⁴⁶V in Elliott's model with Majorana exchange, spin–orbit coupling and pairing: Casimir bounds

⁴⁶V is modelled as three protons and three neutrons in the pf shell, a finite basis of ten oscillator orbitals, outside ⁴⁰Ca. In MeV,
H = −0.01 Q·Q − 0.5 M − 0.5 Σl·s − 0.2 P,
where Q = Σ √(16π/5) r²Y₂ is Elliott's quadrupole operator within the shell (oscillator length 1), M sums the exchange of positions over all pairs, Σl·s is the spin–orbit coupling, and P is isovector pairing, which has the eigenvalue 10 on one fully coherent L = S = 0 pair. Bound the ground-state energy E.

Bounds are rounded outwards (lower ones down, upper ones up). Gaps come from the printed numbers.

E is at least the sum of the terms' separate minima, which group theory bounds. Q·Q = 4C − 3L(L + 1) ≤ 4C, with the SU(3) Casimir C = λ² + μ² + λμ + 3λ + 3μ. The orbital symmetry is a Young diagram of 6 boxes, with at most four columns (for the four spin–isospin states). Its greatest C comes from giving its rows to orbitals (n_z, n_x, n_y) in an extreme order, with λ = Σ(n_z − n_x) and μ = Σ(n_x − n_y). For [4 2],
4·(3,0,0) + 2·(2,1,0) = (16, 2, 0), so (λ, μ) = (14, 2) and C = 276.
M is fixed by the diagram, as pairs in a row minus pairs in a column: 7 − 2 = 5.
The best eight of the nine diagrams are:
diagram | quanta | (λ, μ) | C | M | −0.04 C − 0.5 M
[4 2] | (16, 2, 0) | (14, 2) | 276 | 5 | −13.54
[4 1 1] | 4·(3,0,0) + (2,1,0) + (2,0,1) = (16, 1, 1) | (15, 0) | 270 | 3 | −12.3
[3 3] | 3·(3,0,0) + 3·(2,1,0) = (15, 3, 0) | (12, 3) | 234 | 3 | −10.86
[3 2 1] | 3·(3,0,0) + 2·(2,1,0) + (2,0,1) = (15, 2, 1) | (13, 1) | 225 | 0 | −9
[3 1 1 1] | 3·(3,0,0) + (2,1,0) + (2,0,1) + (1,2,0) = (14, 3, 1) | (11, 2) | 186 | −3 | −5.94
[2 2 2] | 2·(3,0,0) + 2·(2,1,0) + 2·(2,0,1) = (14, 2, 2) | (12, 0) | 180 | −3 | −5.7
[2 2 1 1] | 2·(3,0,0) + 2·(2,1,0) + (2,0,1) + (1,2,0) = (13, 4, 1) | (9, 3) | 153 | −5 | −3.62
[2 1 1 1 1] | 2·(3,0,0) + (2,1,0) + (2,0,1) + (1,2,0) + (1,1,1) = (12, 4, 2) | (8, 2) | 114 | −9 | −0.06

Next, l·s is 3/2 in f7/2, 1/2 in p3/2, −1 in p1/2 and −2 in f5/2. Filling in that order with protons and with neutrons, Σl·s ≤ 2·[3·(3/2)] = 9. The SO(5) quasi-spin Casimir gives P = (6 − v)(40 − v)/8 + [t(t + 1) − T(T + 1)]/2, when v nucleons of isospin t are unpaired. For T ≥ 0, its greatest values are 29 at (v, t, T) = (0, 0, 1), 24 at (0, 0, 3), 19 at (2, 0, 0), 19 at (2, 1, 1) and 17 at (2, 1, 2). Together, E ≥ −13.54 − 0.5·9 − 0.2·29 = −23.84 MeV.

The density-matrix conditions DQG (⟨O†O⟩ ≥ 0 for O quadratic in the nucleon operators) and T1, T2 (⟨O†O + OO†⟩ ≥ 0 for cubic O) treat the terms together. The caps Q·Q ≤ 1104, M ≤ 5, Σl·s ≤ 9 and P ≤ 29 can be added to them. Gaps to the best upper bound are shares of the quadrupole energy's cap, 11.04 MeV, and the relaxations' means are uncertified.
method | bound | gap | ⟨Q·Q⟩ | ⟨M⟩ | ⟨Σl·s⟩ | ⟨P⟩ | time
separate minima | ≥ −23.84 | 65% | – | – | – | – | –
DQG | ≥ −21.99 | 48% | 1157.35 | 6.99 | 2.56 | 28.20 | 0.3 s
DQG, caps | ≥ −20.80 | 38% | 1075.85 | 5.00 | 4.61 | 26.17 | 0.3 s
DQG, T1, T2 | ≥ −19.41 | 25% | 1104.47 | 6.45 | 2.40 | 19.68 | 27 s
DQG, T1, T2, caps | ≥ −18.92 | 21% | 1024.52 | 5.00 | 4.00 | 20.84 | 32 s
Hartree–Fock | ≤ −14.41 | – | 961.98 | 4.57 | 3.83 | 2.97 | 0.3 s
diagonalization | ≤ −16.64 | – | 970.03 | 4.32 | 3.15 | 16.03 | 12 s

The DQG optimum exceeds Q·Q's cap by 53.35 and M's cap by 1.99. Adding one cap alone raises its bound to −21.78 for Q·Q and −20.80 for M, and the others change nothing to these digits. With T1 and T2, the optimum exceeds Q·Q's cap by 0.47 and M's cap by 1.45. In the best trial state, the terms fall short of their caps by 0.01·(1104 − 970.03) ≈ 1.34 MeV (Q·Q), 0.5·(5 − 4.32) ≈ 0.34 MeV (M), 0.5·(9 − 3.15) ≈ 2.93 MeV (Σl·s) and 0.2·(29 − 16.03) ≈ 2.59 MeV (P). In all, −18.92 ≤ E ≤ −16.64 MeV, with the lower bound from the row for DQG, T1, T2 and caps, whose own certificate isn't printed. Since no other term can pass its cap, the ground state has ⟨Q·Q⟩ ≥ (16.64 − 0.5·5 − 0.5·9 − 0.2·29)/0.01 ≥ 384.